Ground-state bootstrap of a circuit of five Josephson junctions on three islands

Superconducting islands 1, 2 and 3 and the ground, 0, are joined by the junctions 1–2, 1–3 (flux phase π), 2–0, 2–3 (flux phase π) and 3–0 (two pairs at a time). A junction of the default area, 1, has capacitance C and Josephson energy 0.5, in units of e²/2C. H = 4nᵀc⁻¹n + V, where c is the capacitance matrix in units of C, nⱼ = −i ∂/∂φⱼ counts Cooper pairs, with no cut-off, and
  V = −0.5 cos φ₂ + 0.5 cos(φ₁ − φ₃) − 0.5 cos(φ₁ − φ₂) + 0.5 cos(φ₂ − φ₃) − 0.5 cos 2φ₃.
Bound the ground energy E₀ on both sides.

Bounds, including derived ones, are rounded outwards (lower ones down, upper ones up). Gaps and growth factors come from the printed numbers.

Here c = [2, −1, −1; −1, 3, −1; −1, −1, 3], so the charging energy is 4n₁² + 4n₁n₂ + 4n₁n₃ + 2.5n₂² + 3n₂n₃ + 2.5n₃². The ground state is invariant under (φ₁, φ₂, φ₃) → (−φ₁, −φ₂, −φ₃). For an angle θ, write i[H, θ] = 2κm with [θ, m] = i, and V′ = i[m, V]. The stationarity of m sin tθ is the recursion 2κt⟨m cos tθ m⟩ = ⟨V′ sin tθ⟩ − ½κt³⟨cos tθ⟩. For instance, at t = 1:
  θ = φ₁ − φ₃: κ = 2.5, m = 0.8n₁ + 0.2n₂ − 0.2n₃, V′ = 0.1 sin φ₂ − 0.5 sin(φ₁ − φ₃) + 0.3 sin(φ₁ − φ₂) − 0.2 sin(φ₂ − φ₃) − 0.2 sin 2φ₃
    ⟨m cos θ m⟩ = −0.05 + 0.02⟨cos(φ₁ + φ₃)⟩ − 0.25⟨cos(φ₁ − φ₃)⟩ − 0.02⟨cos(φ₁ − φ₂)⟩ + 0.03⟨cos(φ₂ − φ₃)⟩ − 0.01⟨cos(φ₁ + φ₂ − φ₃)⟩ + 0.01⟨cos(φ₁ − φ₂ − φ₃)⟩ + 0.05⟨cos(2φ₁ − 2φ₃)⟩ − 0.03⟨cos(2φ₁ − φ₂ − φ₃)⟩ + 0.02⟨cos(φ₁ + φ₂ − 2φ₃)⟩ − 0.02⟨cos(φ₁ − 3φ₃)⟩
  θ = φ₁ − φ₂: κ = 2.5, m = 0.8n₁ − 0.2n₂ + 0.2n₃, V′ = −0.1 sin φ₂ − 0.3 sin(φ₁ − φ₃) + 0.5 sin(φ₁ − φ₂) + 0.2 sin(φ₂ − φ₃) + 0.2 sin 2φ₃
    ⟨m cos θ m⟩ = 0.05 + 0.01⟨cos φ₁⟩ − 0.02⟨cos(φ₁ − φ₃)⟩ − 0.25⟨cos(φ₁ − φ₂)⟩ − 0.03⟨cos(φ₂ − φ₃)⟩ − 0.01⟨cos(φ₁ − 2φ₂)⟩ + 0.03⟨cos(2φ₁ − φ₂ − φ₃)⟩ − 0.05⟨cos(2φ₁ − 2φ₂)⟩ − 0.02⟨cos(φ₁ − φ₂ + 2φ₃)⟩ + 0.02⟨cos(φ₁ − φ₂ − 2φ₃)⟩ + 0.02⟨cos(φ₁ − 2φ₂ + φ₃)⟩

For a real periodic F, H is the local energy ε = (H exp F)/exp F plus a positive form in the operators ∂ⱼ − ∂ⱼF. Take
  F = 0.17 cos φ₂ − 0.19 cos(φ₁ − φ₃) + 0.19 cos(φ₁ − φ₂) − 0.22 cos(φ₂ − φ₃) + 0.05 cos 2φ₃
  ∂₁F = 0.19 sin(φ₁ − φ₃) − 0.19 sin(φ₁ − φ₂)
  ∂₂F = −0.17 sin φ₂ + 0.19 sin(φ₁ − φ₂) + 0.22 sin(φ₂ − φ₃)
  ∂₃F = −0.19 sin(φ₁ − φ₃) − 0.22 sin(φ₂ − φ₃) − 0.1 sin 2φ₃
  ε = −0.187275 − 0.01615 cos φ₁ − 0.075 cos φ₂ + 0.0374 cos φ₃ + 0.0095 cos(φ₁ + φ₃) + 0.0668 cos(φ₁ − φ₃) − 0.0668 cos(φ₁ − φ₂) + 0.036125 cos 2φ₂ + 0.022 cos(φ₂ + φ₃) + 0.11415 cos(φ₂ − φ₃) − 0.01615 cos(φ₁ + φ₂ − φ₃) + 0.01615 cos(φ₁ − φ₂ − φ₃) + 0.01615 cos(φ₁ − 2φ₂) − 0.0374 cos(2φ₂ − φ₃) + 0.0255 cos(φ₂ + 2φ₃) − 0.0255 cos(φ₂ − 2φ₃) + 0.045125 cos(2φ₁ − 2φ₃) − 0.05415 cos(2φ₁ − φ₂ − φ₃) + 0.045125 cos(2φ₁ − 2φ₂) + 0.0418 cos(φ₁ + φ₂ − 2φ₃) − 0.0095 cos(φ₁ − 3φ₃) + 0.0095 cos(φ₁ − φ₂ + 2φ₃) − 0.0095 cos(φ₁ − φ₂ − 2φ₃) − 0.0418 cos(φ₁ − 2φ₂ + φ₃) + 0.0484 cos(2φ₂ − 2φ₃) − 0.022 cos(φ₂ − 3φ₃) + 0.0125 cos 4φ₃
A sum of squares proves ε ≥ −0.54, so E₀ ≥ −0.54.

At level L, an operator O combines products of up to L of V's exponentials, and of up to L − 1 with one nⱼ. Every state has ⟨O†O⟩ ≥ 0, and the ground state is stationary and has ⟨O†[H, O]⟩ ≥ 0 too. The least and greatest ⟨H⟩ that they allow bound E₀, by exactly checked semidefinite duals. The gap is from the lower bound to the best trial energy, relative to the energy gained from V, −E₀ ≈ 0.255.

L | operators | lower, from ⟨O†O⟩ alone | lower | upper | gap | seconds
1 | 14 | −0.537 | −0.319 | none | 0.25 | 0.1
2 | 88 | −0.2609 | −0.25530 | 1.688 | 0.0011 | 41

Trial states give E₀ ≤ −0.065 (a product state) and E₀ ≤ −0.25501 (all |nⱼ| ≤ 9). The bootstrap's upper bound can't pass about 0.38, the ground energy with n shifted by (0.5, 0, 0), whose commutators are the same. With constraints left out at level 2:

restriction | lower | distance from the best trial energy grows by
no exponential multiplies an nⱼ | −0.2608 | ×20
no new operator uses φ₁ − φ₃ | −0.2645 | ×33
no new operator uses 2φ₃ | −0.2574 | ×8.2

The constraints bound other means too. The last two columns are uncertified.

mean of | certified at level 2, with ⟨H⟩ ≤ the trial energy | an optimum of ⟨O†O⟩ ≥ 0 at level 1 | product state
cos(φ₁ − φ₂) | [0.251, 0.264] | 0.41 | 0.0069
cos(φ₁ − φ₃) | [−0.264, −0.251] | −0.41 | −0.0019
cos φ₂ | [0.1971, 0.2056] | 0.41 | 0.21
cos(φ₂ − φ₃) | [−0.309, −0.294] | −0.47 | −0.012

O = −0.1 sin φ₂ − 0.2 sin(φ₁ − φ₃) − 0.2 sin(φ₁ − φ₂) − sin(φ₂ − φ₃) has zero mean, ⟨O[H, O]⟩ ≤ 1.243 and ⟨O²⟩ ≥ 0.59, so E₁ − E₀ ≤ 2.107 (diagonalization gives 1.927). Second-order perturbation theory gives −0.2250, which is provably too high.